N-representability conditions beyond T1 and T2: the π electrons of 1,3,5-triazine with its C5–H9 bond stretched to 2.00 Å

1,3,5-triazine (C₃H₃N₃, SMILES c1ncncn1, with its heavy atoms numbered from the left), with its C5–H9 bond stretched from 1.08 to 2.00 Å. Bond lengths in Å: C1–N2, N2–C3, C3–N4, N4–C5, C5–N6, C1–N6 1.32. We keep 6 electrons in 6 atom-centred combinations of RHF/6-31G orbitals, and freeze the other 36. They are 1 = p(C1), 2 = p(N2), 3 = p(C3), 4 = p(N4), 5 = p(C5), 6 = p(N6).

H = Σ h_pq E_pq + ½ Σ (pq|rs)(E_pq E_rs − δ_qr E_ps), where E_pq = a_p†a_q + b_p†b_q, and a and b annihilate up and down electrons. Our bounds are for this finite model, defined by these rounded integrals, with h_pq = h_qp, (pq|rs) = (qp|rs) = (rs|pq) and all others zero. Repulsion integrals under 2 were replaced by their mean field. All energies are in millihartree.
h11 = −1752, h22 = −1835, h33 = −1752, h44 = −1841, h55 = −1742, h66 = −1841, h12 = −136, h13 = −5, h14 = −10, h15 = −6, h16 = −135, h23 = −136, h24 = 13, h25 = −10, h26 = 13, h34 = −135, h35 = −6, h36 = −10, h45 = −136, h46 = 12, h56 = −136
(11|11) = 633, (11|22) = 344, (11|33) = 220, (11|44) = 189, (11|55) = 220, (11|66) = 344, (22|22) = 745, (22|33) = 344, (22|44) = 213, (22|55) = 190, (22|66) = 213, (33|33) = 633, (33|44) = 344, (33|55) = 220, (33|66) = 189, (44|44) = 747, (44|55) = 344, (44|66) = 213, (55|55) = 638, (55|66) = 344, (66|66) = 747
(12|12) = 4, (16|16) = 4, (23|23) = 4, (34|34) = 4, (45|45) = 4, (56|56) = 4
(11|12) = −8, (11|14) = 3, (11|16) = −8, (22|12) = −13, (22|13) = 3, (22|16) = −5, (22|23) = −13, (22|24) = 5, (22|25) = 4, (22|26) = 5, (22|34) = −5, (33|23) = −8, (33|34) = −8, (33|36) = 3, (44|14) = 4, (44|23) = −5, (44|24) = 5, (44|34) = −13, (44|35) = 3, (44|45) = −13, (44|46) = 5, (44|56) = −5, (55|16) = −2, (55|25) = 2, (55|34) = −2, (55|45) = −7, (55|56) = −7, (66|12) = −5, (66|15) = 3, (66|16) = −13, (66|26) = 5, (66|36) = 4, (66|45) = −5, (66|46) = 5, (66|56) = −13

We want a narrow window on the energy E of the lowest singlet. What should we reach for if even the three-index conditions T1 and T2 aren't enough? The variational 2-RDM (two-electron reduced density matrix) lower bound, or bootstrap, is a semidefinite program. Its unknowns are the one- and two-body moments (expectation values), and it minimizes ⟨H⟩ under conditions that the true state meets. The moments that it finds, the minimizer, need not be those of any state. They can be taken real, and averaged over spin rotations. We start with the sum rules ⟨N⟩ = 6, ⟨E_pq N⟩ = 6⟨E_pq⟩ and ⟨S²⟩ = 0, and with ⟨O†O⟩ ≥ 0 for every O that removes two electrons (the P condition), adds two (Q) or moves one (G). Once we have added the three-index conditions, we set a target for the gap. At each step we try several further conditions, and keep the cheapest that meets the target, or else the cheapest that gains at least three quarters as much as the best.

For orbital 1, say, α1 = a1†a1, β1 = b1†b1, α1′ = 1 − α1, n1 = E11, q1 = n1 − 1, S1 is its spin, and s1 projects on single occupation. A configuration lists the number of electrons in each orbital. The upper bound comes from a trial state, here the lowest singlet eigenvector, at −7592.070. Its main configurations, with their weights rounded down, are 111111 23.5%, 111201 3.9%, 111102 3.9%, 110211 3.7%, 011112 3.7%, 120111 3.7%. Numbers are computed in floating point unless they are called proved. Proved bounds are rounded outwards. Unproved energies and gains can be off by 1 in their last digit, as we round them so that they add up. Working uses the printed numbers, an expectation value given without working uses the unrounded moments, and a 0 may be a small number rounded.

P, Q and G give −7607.661, which leaves a gap of 15.591. We show a few of the moments, rounded, in units of 10⁻³. We mostly pick ones that differ a lot from the trial state's, or that a test below depends on.
moment | meaning | trial state | minimizer
S1·S4 | spin correlation of p(C1) and p(N4) | −89 | −58
S1·S6 | spin correlation of p(C1) and p(N6) | −251 | −265
S2·S5 | spin correlation of p(N2) and p(C5) | −91 | −59
S3·S6 | spin correlation of p(C3) and p(N6) | −89 | −58
E42 | an electron from p(N2) to p(N4) | −53 | −64
E62 | an electron from p(N2) to p(N6) | −53 | −64
E63E14 | electrons from p(C3) to p(N6) and from p(N4) to p(C1) | 65 | 47
Against the trial state, the minimizer changes the terms of H that move no electrons by −27.90. Among the others, it saves most on moving an electron from p(N2) to p(N4) (−0.51), then an electron from p(N2) to p(N6) (−0.51), then an electron from p(N4) to p(N6) (−0.49).

Erdahl's T1 condition is ⟨O†O + OO†⟩ ≥ 0 for any sum O of products of three annihilators. The three-body terms cancel. T2 is like T1, but for products of a creator followed by two annihilators. The negative eigenvalues of the whole T1 matrix, over spin orbitals, add up to −556 in those units, with most weight on products of the orbitals 126 (5%), 234 (5%), 156 (5%) and 345 (5%). Those of T2 add up to −2610, led by 1†23 (1%), 3†12 (1%), 1†56 (1%) and 3†45 (1%).

To find the numbered tests, we scan thousands of simple inequalities at the minimizer, and pick a few that it breaks, favouring short ones with a large estimated gain.

(1) This tests the amplitude for moving two electrons from p(N2) and p(N4) to p(C1) and p(C5) with the T1 operators u = a1a5a6, v = a3a4a5 and w = a2a4a6, writing (u,v) for ⟨u†v + vu†⟩.
(u,u) = ⟨α1α5α6 + α1′α5′α6′⟩ = ⟨¼ + ¼ q1q5 + ¼ q1q6 + ¼ q5q6 + ⅓ S1·S5 + ⅓ S1·S6 + ⅓ S5·S6⟩ = 250 + ¼(34) + ¼(−172) + ¼(−173) + ⅓(43) + ⅓(−265) + ⅓(−263) ≈ 10.6
(v,v) = ⟨α3α4α5 + α3′α4′α5′⟩ = ⟨¼ + ¼ q3q4 + ¼ q3q5 + ¼ q4q5 + ⅓ S3·S4 + ⅓ S3·S5 + ⅓ S4·S5⟩ = 250 + ¼(−172) + ¼(34) + ¼(−173) + ⅓(−265) + ⅓(43) + ⅓(−263) ≈ 10.6
(w,w) = ⟨α2α4α6 + α2′α4′α6′⟩ = ⟨¼ + ¼ q2q4 + ¼ q2q6 + ¼ q4q6 + ⅓ S2·S4 + ⅓ S2·S6 + ⅓ S4·S6⟩ = 250 + ¼(34) + ¼(34) + ¼(36) + ⅓(42) + ⅓(42) + ⅓(43) ≈ 318
(u,v) = ⟨−a1†a6†a4a3⟩ = ⟨−⅙ E13E64 + ⅙ E63E14⟩ = −⅙(−14) + ⅙(47) ≈ 10.2
(u,w) = ⟨a1†a5†a4a2⟩ = ⟨⅙ E12E54 − ⅙ E52E14⟩ = ⅙(316) − ⅙(−87) ≈ 67
(v,w) = ⟨a2†a6†a5a3⟩ = ⟨⅙ E23E65 − ⅙ E63E25⟩ = ⅙(316) − ⅙(−87) ≈ 67
For O = 5u + 5v − 2w, (O,O) = 25(10.6) + 25(10.6) + 4(318) + 50(10.2) − 20(67) − 20(67) = −368, which is impossible. The trial state gives 219.

T2′ extends T2 by letting each of its two squares add its own single annihilators, on any of the same orbitals, to O.
Adding all of T1, which costs 2695, leaves 3.190. Adding all of T2′ as well, which costs 30201, leaves 0.535.

Step 1. Together they give −7592.605, which leaves a gap of 0.535. We set a target of 0.03. The unit is now 10⁻⁴.
moment | meaning | trial state | minimizer
S1·S4 | spin correlation of p(C1) and p(N4) | −893 | −885
S2·S5 | spin correlation of p(N2) and p(C5) | −908 | −899
S3·S6 | spin correlation of p(C3) and p(N6) | −893 | −885
E41 | an electron from p(C1) to p(N4) | −2726 | −2717
E52 | an electron from p(N2) to p(C5) | −2741 | −2732
Against the trial state, the minimizer changes the terms of H that move no electrons by −2.00. Among the others, it saves most on moving an electron from p(N2) to p(C5) (−0.01), then an electron from p(C1) to p(N4) (−0.01), then an electron from p(C3) to p(N6) (−0.01).

We can ask that a few orbitals have a positive reduced density matrix, with only the electron numbers and spins that the other orbitals can complete. Its higher moments are new unknowns, shared with any other condition on those orbitals. Three-positivity is ⟨O†O⟩ ≥ 0 for every O with terms of degree one and three, with the three-body moments as new unknowns.
A condition's cost is its number of Lagrange multipliers: one for an equation or inequality, and r(r + 1)/2 for each spin block with r rows, which makes 2034 for P, Q and G. Its least eigenvalue is that of its matrix at the current minimizer, in the moments' units, with a row for each distinct product of operators. Its gain is the rise in the bound when we add it and solve again. A density matrix has a row for each allowed state. Higher moments are chosen to make the least eigenvalue as large as possible, even where kept conditions share them.
To search for good orbitals for a type and size of condition, we find its least eigenvalue on up to 20 sets, and try those where it is lowest.
condition | cost | least eigenvalue | gain
density matrix of {1,2,3} | 105 | 0.08 | 0.000
density matrix of {1,2,3,4} | 860 | −0.03 | 0.050
density matrix of {1,4,5,6} | 860 | −0.03 | 0.049
density matrix of {3,4,5,6} | 860 | −0.03 | 0.049
density matrices of all triples | 2100 | 0.08 | 0.000
three-positivity on {1,3,4,5} | 5732 | −0.11 | 0.000
three-positivity on {1,2,4,5,6} | 21330 | −1.6 | 0.165
three-positivity on {2,3,4,5,6} | 21330 | −1.6 | 0.165
We keep three-positivity on {1,2,4,5,6}, and the gap falls to 0.370.

Step 2.
moment | meaning | trial state | minimizer
s1 | p(C1) singly occupied | 6387 | 6399
S1·S4 | spin correlation of p(C1) and p(N4) | −893 | −887
S2·S5 | spin correlation of p(N2) and p(C5) | −908 | −902
E41 | an electron from p(C1) to p(N4) | −2726 | −2719
E52 | an electron from p(N2) to p(C5) | −2741 | −2734

The Brillouin conditions are ⟨[H, E_pq]⟩ = 0, which holds in any eigenstate.
condition | cost | least eigenvalue | gain
Brillouin conditions | 15 | – | 0.000
density matrix of {1,2,3} | 105 | 0.08 | 0.000
density matrix of {1,2,3,4} | 860 | −0.03 | 0.068
density matrix of {1,3,4,5} | 860 | −0.02 | 0.043
density matrix of {2,3,4,5} | 860 | −0.03 | 0.068
three-positivity on {1,3,4,5} | 5732 | −0.11 | 0.000
three-positivity on {1,2,3,4,5} | 21330 | −1.4 | 0.125
three-positivity on {2,3,4,5,6} | 21330 | −1.1 | 0.093
The last addition has raised the gain of the density matrix of {1,2,3,4} from 0.050 to 0.068. We keep three-positivity on {1,2,3,4,5}, and the gap falls to 0.245.

Step 3. The unit is now 10⁻⁵.
moment | meaning | trial state | minimizer
s1 | p(C1) singly occupied | 63870 | 63963
S1·S2 | spin correlation of p(C1) and p(N2) | −24952 | −25018
S4·S5 | spin correlation of p(N4) and p(C5) | −24919 | −24984
E52 | an electron from p(N2) to p(C5) | −27407 | −27361
E63 | an electron from p(C3) to p(N6) | −27256 | −27214

condition | cost | least eigenvalue | gain
density matrix of {1,2,3} | 105 | 1.4 | 0.000
density matrix of {1,2,3,6} | 860 | −0.17 | 0.020
density matrix of {1,3,4,5} | 860 | −0.08 | 0.054
density matrix of {3,4,5,6} | 860 | −0.15 | 0.019
three-positivity on {1,3,4,5} | 5732 | 3.3 | 0.000
three-positivity on {1,2,3,4,6} | 21330 | −6.2 | 0.026
three-positivity on {1,2,3,5,6} | 21330 | −6.2 | 0.030
three-positivity on {2,3,4,5,6} | 21330 | −5.9 | 0.025
The last addition has raised the gain of the density matrix of {1,3,4,5} from 0.043 to 0.054. We keep the density matrix of {1,3,4,5}, and the gap falls to 0.191.

We stop here, as the program now has too many unknowns.

These three additions cost 43520, and fall short of the target. Leaving out each addition in turn would lose 0.113, 0.136 and 0.054. With our additions but without T2′, the gap would be 0.275.

For the conditions that we kept, the Lagrange multipliers write H as a constant plus terms with nonnegative expectation values (a sum-of-squares certificate, too long to print). Rounding them and the trial state, checking in exact arithmetic and rounding the result outwards proves −7592.261 ≤ E ≤ −7592.069.
Evaluating the certificate in the trial state shows where the remaining gap is, rounded so as to add up: 0.001 in P, 0.002 in G, 0.002 in all of T1, 0.028 in all of T2′, 0.078 in three-positivity on {1,2,4,5,6}, 0.075 in three-positivity on {1,2,3,4,5} and 0.005 in the density matrix of {1,3,4,5}. The other condition has under 0.001.